Is there a bond in the 5gπ state of an electron and the charges 1 and 0.5?

An electron in ℝ³ has H = −½Δ − 1/r_A − 0.5/r_B in atomic units, with A and B fixed R apart. In ξ = (r_A+r_B)/R and η = (r_B−r_A)/R, the level that becomes 5g in the united atom, 5gπ, has axial angular momentum m = 1, no node in ξ and 3 nodes in η. With its energy E(R), does W = E + 0.5/R have a well, or dip under its limit at infinite R?

Bounds are rounded outwards (lower ones down, upper ones up), with the well's depth rounded down and distances after "good to" up. The percentage comes from the printed numbers.

2pπ, 3dπ, 4fπ and 5gπ never cross, so at large R they end at −1/8 (n = 2 on A), −1/18 (n = 3 on A), −1/32 (n = 2 on B) and −1/32 (n = 4 on A) (in a tie B's state is lower, as it feels the larger neighbour), 5gπ with parabolic numbers n₁ = 0, n₂ = 2. There W ≈ −1/32 − 6/R² − 36/R³ (uncertified), which attracts at long range through the n = 4 state's dipole in the field of charge 0.5.

With E = −2p²/R², 2r_Ar_B(H−E) is the sum of X = −∂(ξ²−1)∂ + 1/(ξ²−1) + p²(ξ²−1) − 1.5Rξ on ξ > 1 and Y = −∂(1−η²)∂ + 1/(1−η²) + p²(1−η²) − 0.5Rη on |η| < 1. X's lowest eigenvalue α and Y's fourth β grow with p and cancel at the level, so 5gπ lies above a trial energy exactly when α + β > 0 there. On Laguerre and Legendre series, X and Y are diagonal plus a sum of squares. Dropping the squares beyond a cut gives exact floors under α and β, and zeroing the coefficients beyond it gives ceilings.
An uncertified scan of the curve suggests three distances, and their energies the trial value W = −0.0358, where p² = 0.25R + 0.0179R²:
R = 30, p² ≈ 23.610: α ≥ −33.98 and β ≥ 34.05, so α + β ≥ 0.07.
R = 40, p² ≈ 38.640: α ≤ −43.79 and β ≤ 43.75, so α + β ≤ −0.04.
R = 50, p² ≈ 57.250: α ≥ −53.6 and β ≥ 55.5, so α + β ≥ 1.9.
So W is under −0.0358 at 40 but above it at 30 and 50, and has a minimum between. Shorter cuts at N Laguerre and L Legendre terms show how many that takes:
N | L | W(30) ≥ | W(40) ≤ | W(50) ≥ | well? | time
2 | 5 | −0.05681 | −0.03111 | −0.10030 | undecided | 9 ms
2 | 7 | −0.03891 | −0.03489 | −0.04380 | undecided | 9 ms
2 | 9 | −0.03624 | −0.03576 | −0.03692 | undecided | 9 ms
2 | 11 | −0.03618 | −0.03581 | −0.03461 | undecided | 10 ms
3 | 13 | −0.03567 | −0.03584 | −0.03432 | yes | 10 ms

Closer triples narrow it. W(34) is at least 0.00016 under W(32) and 1.1×10⁻⁵ under W(36). W(34.8) is at least 1.0×10⁻⁶ under W(34.6) and 5.2×10⁻⁷ under W(35). W(34.84) is at least 2.0×10⁻⁹ under W(34.82) and 1.3×10⁻⁸ under W(34.86). So a minimum lies within 0.02 of 34.84, where W ≤ −0.03624.

Here are more enclosures along 5gπ. The kinetic energy T, and W's slope, which the virial theorem gives as −(W+T)/R from unrounded values, are uncertified.
R | E | W + 1/32 | T | slope
21 | [−0.05281, −0.05280] | [0.00224, 0.00226] | 0.0579 | −0.0014
28 | [−0.05283, −0.05282] | [−0.00373, −0.00371] | 0.0471 | −0.00043
34 | [−0.05094, −0.05093] | [−0.00499, −0.00497] | 0.0374 | −3.5×10⁻⁵
44 | [−0.04661, −0.04660] | [−0.00400, −0.00398] | 0.0281 | 0.00016
56 | [−0.04252, −0.04251] | [−0.00235, −0.00233] | 0.0280 | 0.00010
87 | [−0.03787, −0.03786] | [−0.00088, −0.00086] | 0.0303 | 2.1×10⁻⁵
120 | [−0.03586, −0.03585] | [−0.00045, −0.00043] | 0.0308 | 7.6×10⁻⁶

To cover the gaps between these points, note that the product RE falls as R grows, with slope −T. So a floor under E at R keeps W ≥ −0.04 inwards as far as (RE + 0.5)/(−0.04):
E(120) ≥ −0.0359 gives RW ≥ −3.808, good to 96.
E(96) ≥ −0.0372 gives RW ≥ −3.0712, good to 77.
E(77) ≥ −0.0389 gives RW ≥ −2.4953, good to 63.
E(63) ≥ −0.041 gives RW ≥ −2.083, good to 53.
E(53) ≥ −0.0434 gives RW ≥ −1.8002, good to 45.1.
E(45.1) ≥ −0.0462 gives RW ≥ −1.58362, good to 39.6.
E(39.6) ≥ −0.0486 gives RW ≥ −1.42456, good to 35.7.
E(35.7) ≥ −0.0503 gives RW ≥ −1.29571, good to 32.4.
E(32.4) ≥ −0.0516 gives RW ≥ −1.17184, good to 29.3.
E(29.3) ≥ −0.0526 gives RW ≥ −1.04118, good to 26.1.
E(26.1) ≥ −0.0532 gives RW ≥ −0.88852, good to 22.3.
E(22.3) ≥ −0.0531 gives RW ≥ −0.68413, good to 17.2.
E(17.2) ≥ −0.0514 gives RW ≥ −0.38408, good to 9.7.
E(9.7) ≥ −0.0473 gives RW ≥ 0.04119, good to 0.
That is 14 steps. W ≥ −0.037 takes 32 steps (0.3 s). W ≥ −0.03637 takes 76 steps (0.6 s).

So the least W for R ≤ 120 is in [−0.03637, −0.03624], a gap of 2.6% of the depth 0.00499 that comes next. 5gπ is bound by at least 0.00499 hartree (0.13 eV) against −1/32. Multiplying both charges by t, at R/t, multiplies E by t² and the repulsion by t³, so it stays bound for t < 1 + 0.00499×34.84/0.5, which is at least 1.34.